Hydrogen in a hard sphere with a cubic field, a square-planar field and a magnetic field

In atomic units and without spin, H = ½(p + A)² − 1/r + 0.05(x⁴ + y⁴ + z⁴ − 3x²y² − 3y²z² − 3z²x²) + 0.01(x⁴ − 6x²y² + y⁴), with A = 0.45(−y, x, 0), in the continuum ball r < 3, with ψ = 0 at its wall. Enclose E, the lowest level with L_z ≡ 3 mod 4 and odd parity in z. Levels are counted within that sector.

Bounds are rounded outwards (lower ones and floors down, upper ones up). Gaps come from the printed numbers.

Split off U = 0.05(x⁴ + y⁴ + z⁴ − 3x²y² − 3y²z² − 3z²x²) + 0.01(x⁴ − 6x²y² + y⁴) + 0.10125(x² + y²), which is at least −2.7 − 0.81 = −3.51 in the ball. The rest, including 0.45L_z, separates, and local energies bound its first levels:
level | orbital (m) | at least | with U = −3.51
1 | 3d (−1) | 0.842 | −2.668
2 | 5g (−1) | 2.787 | −0.723
3 | 7i (−5) | 3.439 | −0.071
4 | 4d (−1) | 3.459 | −0.051
5 | 5g (3) | 4.587 | 1.077
6 | 7i (−1) | 5.239 | 1.729
7 | 9l (−5) | 6.407 | 2.897
8 | 6g (−1) | 6.578 | 3.068
9 | 7i (3) | 7.039 | 3.529

Try f = r²(3 − r)Y(2, −1), where Y(ℓ, m) are normalized spherical harmonics with Condon–Shortley signs.
  (x⁴ + y⁴ + z⁴ − 3x²y² − 3y²z² − 3z²x²)Y(2, −1) = r⁴[−(4/21)Y(2, −1) − (5√42/231)Y(4, 3) + (5√6/231)Y(4, −1) + (0.033693)Y(6, 3) + (5√455/429)Y(6, −1) + (5√30030/6006)Y(6, −5)], and ⟨r⁴⟩ = 3402/143.
  (x⁴ − 6x²y² + y⁴)Y(2, −1) = r⁴[−(8√42/231)Y(4, 3) + (4√182/1001)Y(6, 3) + (4√30030/3003)Y(6, −5)], and ⟨r⁴⟩ = 3402/143.
  (x² + y²)Y(2, −1) = r²[(4/7)Y(2, −1) − (2√6/21)Y(4, −1)], and ⟨r²⟩ = 252/55.
With ⟨½p²⟩ = 2 and ⟨1/r⟩ = 1/2, ⟨H⟩ ≈ 2 − 0.5 − 0.45 − 162/715 + 0.26509, so E ≤ 1.089, and the variance is 1.902. Temple's bound E ≥ ⟨H⟩ − variance/(ρ − ⟨H⟩) needs a floor ρ under level 2 but above ⟨H⟩, and −0.723 is too low.

To raise it, replace U by sU − 3.51(1 − s), so that every level rises with s. A floor ρ for one level then stays valid at larger s. There, each negative root of (H − ρ)v = μ(H − ρ)²v in a basis gives a floor ρ + 1/μ for one of the levels below (Lehmann). With 168 polynomials, and each s chosen beforehand from their Ritz values:
s | floor used | new floors, from level 1 | seconds, given the matrices
0.1 | 3.529 for level 9 | −2.311, −0.340, 0.285, 0.322, 1.439, 2.122, 3.259, 3.446 | 0.01
0.35 | 3.259 for level 7 | −1.424, 0.606, 1.143, 1.282, 2.343, 3.096 | 0.009
0.55 | 3.096 for level 6 | −0.717, 1.349, 1.827, 2.047, 3.065 | 0.009
0.8 | 3.065 for level 5 | 0.161, 2.260, 2.682, 2.993 | 0.008
0.85 | 2.993 for level 4 | 0.337, 2.441, 2.853 | 0.008
0.95 | 2.853 for level 3 | 0.686, 2.797 | 0.01
With ρ = 2.797 as the floor for level 2, the single function f gives about 1.0885 − 1.902/1.709, so E ≥ −0.1. Three orthogonal functions, each normalized, do better:
function | row of H | row of H² | coefficient
r²(3 − r)Y(2, −1) | 1.0885, 0.7997, 0.3539 | 3.0871, 9.0459, 3.5085 | 50
r²(3 − r)(r − 21/10)Y(2, −1) | 0.7997, 4.3080, 0.3415 | 9.0459, 39.7997, 5.9805 | −11
r⁶(3 − r)Y(6, −1) | 0.3539, 0.3415, 7.2626 | 3.5085, 5.9805, 93.2773 | −1
That mixture has ⟨H⟩ ≈ 2342.2336/2622 ≈ 0.8933, ⟨H²⟩ ≈ 2457.022/2622 ≈ 0.9371 and variance 0.139, so 0.820 ≤ E ≤ 0.894.

Lehmann's lower bound is Temple's for the best mixture. Here it and Ritz's upper bound use polynomials in r, x, y and z that vanish at the wall, and Δ ≈ 2.12 is the distance to level 2.
degree | functions | Lehmann from 2.797 | Ritz | gap/Δ | seconds, given the matrices
3 | 1 | −0.1 | 1.1 | 0.57 | 0.003
4 | 2 | 0.812 | 0.901 | 0.042 | 0.004
5 | 5 | 0.825 | 0.892 | 0.032 | 0.005
6 | 8 | 0.832 | 0.891 | 0.028 | 0.006
7 | 14 | 0.841 | 0.871 | 0.014 | 0.004
9 | 30 | 0.8601 | 0.8619 | 8.5e-4 | 0.004
11 | 55 | 0.86101 | 0.86164 | 3.0e-4 | 0.005
13 | 91 | 0.861533 | 0.861556 | 1.1e-5 | 0.007
16 | 168 | 0.86155289 | 0.86155355 | 3.1e-7 | 0.02
The first floor, −0.723, is below E itself.

The best function has ⟨x⁴ + y⁴ + z⁴ − 3x²y² − 3y²z² − 3z²x²⟩ ≈ −4.62 (f has −4.53), ⟨x⁴ − 6x²y² + y⁴⟩ ≈ −1.15 (f has 0) and ⟨x² + y²⟩ ≈ 2.21 (f has 2.62), and its largest weights are 0.9897 on Y(2, −1), 0.0050 on Y(6, −5), 0.0028 on Y(6, −1), 0.0023 on Y(4, 3) and 9.8e-5 on Y(4, −1) (uncertified).

Scaling the applied fields:
factor | steps in s | level 2's floor before | after | lower | upper
0.1 | 1 | 2.841 | 3.201 | 1.23343 | 1.23344
0.3 | 1 | 2.049 | 3.138 | 1.12524 | 1.12525
0.7 | 3 | 0.465 | 3.047 | 0.95266 | 0.95267
1 | 6 | −0.723 | 2.797 | 0.86155 | 0.86156
1.3 | 7 | −1.911 | 1.643 | 0.80156 | 0.80158